A ladder of bounds on the lowest ¹Σ⁺, ³Σ⁺ and ³Π levels of BeLiH⁶⁺ (line, R = 1.5 bohr)

Two electrons move in the continuum around fixed nuclei: Be, Li and H lie on a line in that order, with spacing R, where R = 1.5. In atomic units Ĥ = h₁ + h₂ + 1/r₁₂, with h = −∇²/2 − 4/r_Be − 3/r_Li − 1/r_H. Energies omit the nuclear repulsion, 3/1.5 + 12/1.5 + 4/3 ≈ 11.333. The point group is C∞v, of whose rotations about the z axis only multiples of 45° are used to sort the states. In each of the sectors ¹Σ⁺ (totally symmetric), ³Σ⁺ and ³Π (transforming like x), the levels are E₀ ≤ E₁ ≤ …, with each multiplet counted once. Enclose E₀.

Bounds are rounded outwards (lower ones and ρ down, upper ones up). Percentage gaps come from the printed numbers.

The simplest bound unites the centres. With the hydrogen-like g_A = −∇²/2 − 8/r_A, h = (1/2)g_Be + (3/8)g_Li + (1/8)g_H, so dropping the repulsion and filling each g's shells gives at least −64 for singlets (1s²) and −40 for triplets (1s 2s). The states of h below −1.81 are counted by the eigenvalues above 1 of its Birman–Schwinger kernel. Expanding that in 1950 Sturmians, with a bound on the rest, shows that eigenvalue number 24 is at most 0.969, so there are only 23: 9×σ + 5×π + 2×δ. Gaussian orbitals |i⟩ approximate those, and 4×σ + 2×π more allow for correlation. Bounds on their residuals prove h ≥ Σ eᵢ|i⟩⟨i| − 1.81(1 − P), where P projects on all 31. These are the main ones used below, with their radius about the centre of charge, their mean inverse distance from each kind of centre (which shows where they sit) and their e:

orbital | √⟨r²⟩ | ⟨1/r_Be⟩ | ⟨1/r_Li⟩ | ⟨1/r_H⟩ | e
1σ | 1.01 | 3.96 | 0.69 | 0.34 | −10.363
2σ | 0.769 | 0.75 | 2.99 | 0.64 | −7.832
1π | 1.29 | 0.97 | 0.80 | 0.41 | −4.317
3σ | 1.20 | 1.09 | 1.11 | 0.62 | −4.315
4σ | 1.8 | 0.79 | 0.76 | 0.59 | −3.729
5σ | 2.0 | 0.80 | 0.74 | 0.73 | −3.519
2π | 1.6 | 0.75 | 0.81 | 0.51 | −3.286
3π | 2.5 | 0.50 | 0.51 | 0.37 | −2.347
4π | 2.4 | 0.52 | 0.51 | 0.51 | −2.115

¹Σ⁺ has 13·14/2 (σ⊗σ) + 7·8/2 (π⊗π) + 2·3/2 (δ⊗δ) = 122 configurations. ³Σ⁺ has 13·12/2 (σ⊗σ) + 7·6/2 (π⊗π) + 2·1/2 (δ⊗δ) = 100 configurations. ³Π has 13·7 (σ⊗π) + 7·2 (π⊗δ) = 105 configurations. Without repulsion a configuration has its bare energy, the sum of its e. A state with an electron outside P is only known to lie above −10.363 − 1.81 = −12.173, a ceiling on every bound from these orbitals. Bazley's projection restores part of the repulsion: by Cauchy–Schwarz, 1/r₁₂ is at least the operator that is (Q r₁₂ Q)⁻¹ on a set Q of configurations and 0 elsewhere, so that replacement lowers every level.

Alone in Q, a configuration is lifted by 1/⟨r₁₂⟩, which is less than its true ⟨1/r₁₂⟩, while the others stay at their bare energies. The lowest few are:

sector | configuration | bare | ⟨r₁₂⟩ | bare + 1/⟨r₁₂⟩ | ⟨1/r₁₂⟩
¹Σ⁺ | (1σ)² | −10.363 − 10.363 = −20.726 | 0.5592 | −18.94 | 2.47
¹Σ⁺ | 1σ 2σ | −10.363 − 7.832 = −18.195 | 1.502 | −17.53 | 0.779
¹Σ⁺ | (2σ)² | −7.832 − 7.832 = −15.664 | 0.7423 | −14.32 | 1.87
¹Σ⁺ | 1σ 3σ | −10.363 − 4.315 = −14.678 | 1.394 | −13.96 | 1.09
³Σ⁺ | 1σ 2σ | −10.363 − 7.832 = −18.195 | 1.540 | −17.55 | 0.702
³Σ⁺ | 1σ 3σ | −10.363 − 4.315 = −14.678 | 1.457 | −13.99 | 0.882
³Σ⁺ | 1σ 4σ | −10.363 − 3.729 = −14.092 | 1.865 | −13.56 | 0.661
³Σ⁺ | 1σ 5σ | −10.363 − 3.519 = −13.882 | 1.940 | −13.37 | 0.695
³Π | 1σ 1π | −10.363 − 4.317 = −14.680 | 1.351 | −13.94 | 0.885
³Π | 1σ 2π | −10.363 − 3.286 = −13.649 | 1.785 | −13.09 | 0.702
³Π | 1σ 3π | −10.363 − 2.347 = −12.710 | 2.489 | −12.31 | 0.493
³Π | 1σ 4π | −10.363 − 2.115 = −12.478 | 2.565 | −12.09 | 0.495

With Q made of all configurations of the lowest orbitals (18 s in all), each sector's first two levels are bounded as follows:

orbitals | size of Q in ¹Σ⁺ | E₀ ≥ | E₁ ≥ | size of Q in ³Σ⁺ | E₀ ≥ | E₁ ≥ | size of Q in ³Π | E₀ ≥ | E₁ ≥
1 | 1 | −18.938 | −18.195 | 0 | −18.195 | −14.678 | 0 | −14.680 | −13.649
2 | 3 | −18.922 | −17.498 | 1 | −17.546 | −14.678 | 0 | −14.680 | −13.649
4 | 4 | −18.918 | −17.498 | 1 | −17.546 | −14.678 | 2 | −13.940 | −13.649
5 | 7 | −18.898 | −17.470 | 3 | −17.529 | −14.092 | 3 | −13.940 | −13.649
7 | 16 | −18.862 | −17.467 | 10 | −17.524 | −13.966 | 5 | −13.935 | −13.649
12 | 25 | −18.848 | −17.458 | 16 | −17.520 | −13.947 | 14 | −13.920 | −13.038
23 | 63 | −18.835 | −17.456 | 47 | −17.518 | −13.943 | 55 | −13.901 | −13.010
27 | 90 | −18.786 | −17.439 | 71 | −17.509 | −13.920 | 78 | −13.894 | −13.009
31 | 122 | −18.653 | −17.423 | 100 | −17.505 | −13.911 | 105 | −13.877 | −12.980

For a normalized ψ of K symmetrized correlated Gaussians, λ = ⟨Ĥ⟩ is an upper bound and r = (Ĥ − λ)ψ is the residual. If λ < ρ ≤ E₁, then (Ĥ − E₀)(Ĥ − ρ) ≥ 0, which gives Temple's E₀ ≥ λ − ‖r‖²/(ρ − λ). Even with half its kinetic energy, h is certified to stay above −22. So with T the electrons' kinetic energy and any s > 0, Ĥ + c ≥ (T + s)/2 for c = 44 + s/2. Dividing the product by Ĥ + c discounts the residual's short wavelengths, and gives the weighted bound E₀ ≥ λ − μ(ρ + c)/(ρ − λ) for a certified μ ≥ 2⟨r|(T + s)⁻¹|r⟩. Both norms are rounded up far enough to cover the rounding of λ.

¹Σ⁺ has ρ = −17.423, s = 10 and c = 49:

K | λ | ‖r‖² | μ | Temple's bound | weighted bound | seconds
4 | −18.302 | 75.5 | 0.196 | −104.2 | −25.344 | 0.08
8 | −18.397 | 46.7 | 0.0899 | −66.4 | −21.312 | 0.2
16 | −18.446 | 29.0 | 0.0233 | −46.8 | −19.166 | 0.3
32 | −18.4557 | 13.3 | 0.00314 | −31.4 | −18.5518 | 0.7
64 | −18.45688 | 5.03 | 0.000259 | −23.33 | −18.46480 | 2.0
128 | −18.456981 | 1.94 | 1.90×10⁻⁵ | −20.34 | −18.457562 | 7.0
256 | −18.4569875 | 0.984 | 2.96×10⁻⁶ | −19.409 | −18.4570779 | 26

In the last row ρ − λ = 1.0339875, so the weighted bound subtracts 2.96×10⁻⁶·31.577/1.0339875 ≤ 0.0000904.

³Σ⁺ has ρ = −13.911, s = 10 and c = 49:

K | λ | ‖r‖² | μ | Temple's bound | weighted bound | seconds
4 | −17.269 | 75.6 | 0.405 | −39.8 | −21.501 | 0.08
8 | −17.449 | 46.2 | 0.0828 | −30.6 | −18.271 | 0.1
16 | −17.487 | 26.2 | 0.0162 | −24.82 | −17.646 | 0.4
32 | −17.4942 | 10.4 | 0.00229 | −20.40 | −17.5167 | 0.8
64 | −17.49519 | 4.52 | 0.000220 | −18.76 | −17.49735 | 2.2
128 | −17.495276 | 1.80 | 1.77×10⁻⁵ | −17.998 | −17.495450 | 7.3
256 | −17.4952822 | 0.831 | 2.44×10⁻⁶ | −17.728 | −17.4953061 | 27

In the last row ρ − λ = 3.5842822, so the weighted bound subtracts 2.44×10⁻⁶·35.089/3.5842822 ≤ 0.0000239.

³Π has ρ = −12.98, s = 10 and c = 49 (its Gaussians also reach ³Φ, which Bazley's bound puts above −12.173):

K | λ | ‖r‖² | μ | Temple's bound | weighted bound | seconds
4 | −13.687 | 51.4 | 0.189 | −86.4 | −23.317 | 0.1
8 | −13.812 | 33.3 | 0.0650 | −53.9 | −16.627 | 0.2
16 | −13.848 | 17.4 | 0.0182 | −33.9 | −14.604 | 0.6
32 | −13.857 | 9.69 | 0.00295 | −25.0 | −13.979 | 1.4
64 | −13.8582 | 3.32 | 0.000555 | −17.64 | −13.8810 | 3.6
128 | −13.85844 | 1.43 | 8.88×10⁻⁵ | −15.49 | −13.86209 | 12
256 | −13.85847 | 1.01 | 2.51×10⁻⁵ | −15.01 | −13.85950 | 43

In the last row ρ − λ = 0.87847, so the weighted bound subtracts 2.51×10⁻⁵·36.02/0.87847 ≤ 0.00103.

Here are the lower bounds together. In brackets is each one's gap to the best upper bound, relative to the ionization energy (the ion's ground energy, from a separate trial function, less this level's upper bound: −10.360 + 18.456 = 8.096 for ¹Σ⁺, −10.360 + 17.495 = 7.135 for ³Σ⁺, −10.360 + 13.858 = 3.498 for ³Π).

method | ¹Σ⁺ | ³Σ⁺ | ³Π
united centres | −64 (563%) | −40 (315%) | −40 (747%)
bare | −20.726 (28%) | −18.195 (9.8%) | −14.680 (23%)
Bazley, one configuration | −18.938 (5.9%) | −17.546 (0.71%) | −13.940 (2.3%)
Bazley, 31 orbitals | −18.653 (2.4%) | −17.505 (0.14%) | −13.877 (0.53%)
Temple | −19.409 (12%) | −17.728 (3.3%) | −15.01 (33%)
weighted | −18.4570779 (0.0011%) | −17.4953061 (0.00033%) | −13.85950 (0.029%)
E₀ ∈ | [−18.4570779, −18.4569875] | [−17.4953061, −17.4952822] | [−13.85950, −13.85847]

³Σ⁺ − ¹Σ⁺ is in [0.9616814, 0.9617957], and the first row whose bound on ³Σ⁺ proves that order is "bare". ³Π − ¹Σ⁺ is in [4.5974875, 4.5986079], and the first row whose bound on ³Π proves that order is "bare". Adding at least 11.333 for the centres puts ¹Σ⁺ above −7.125, at least 6.472 above separated ground-state Be²⁺ + Li³⁺ + H⁺ (at most −(4 − 5/16)² ≤ −13.597, by a screened 1s² trial function). Adding at least 11.333 for the centres puts ³Σ⁺ above −6.163, at least 6.337 above separated ground-state Be³⁺ + Li²⁺ + H⁺ (−8 − 9/2 = −12.5). The lowest triplet is ³Σ⁺, as the same methods give ³Π ≥ −13.85950, ³Δ ≥ −12.470 and at least −12.173 in every other sector. The last trial functions have these means, which are not bounds (Σ runs over the electrons, and equivalent centres are averaged):

state | kinetic energy | r₁₂ | 1/r₁₂ | Σ1/r_Be | Σ1/r_Li | Σ1/r_H
¹Σ⁺ | 13.047 | 0.714 | 2.009 | 7.006 | 1.594 | 0.705
³Σ⁺ | 12.682 | 1.57 | 0.685 | 4.698 | 3.693 | 0.990
³Π | 9.748 | 1.57 | 0.753 | 4.738 | 1.541 | 0.786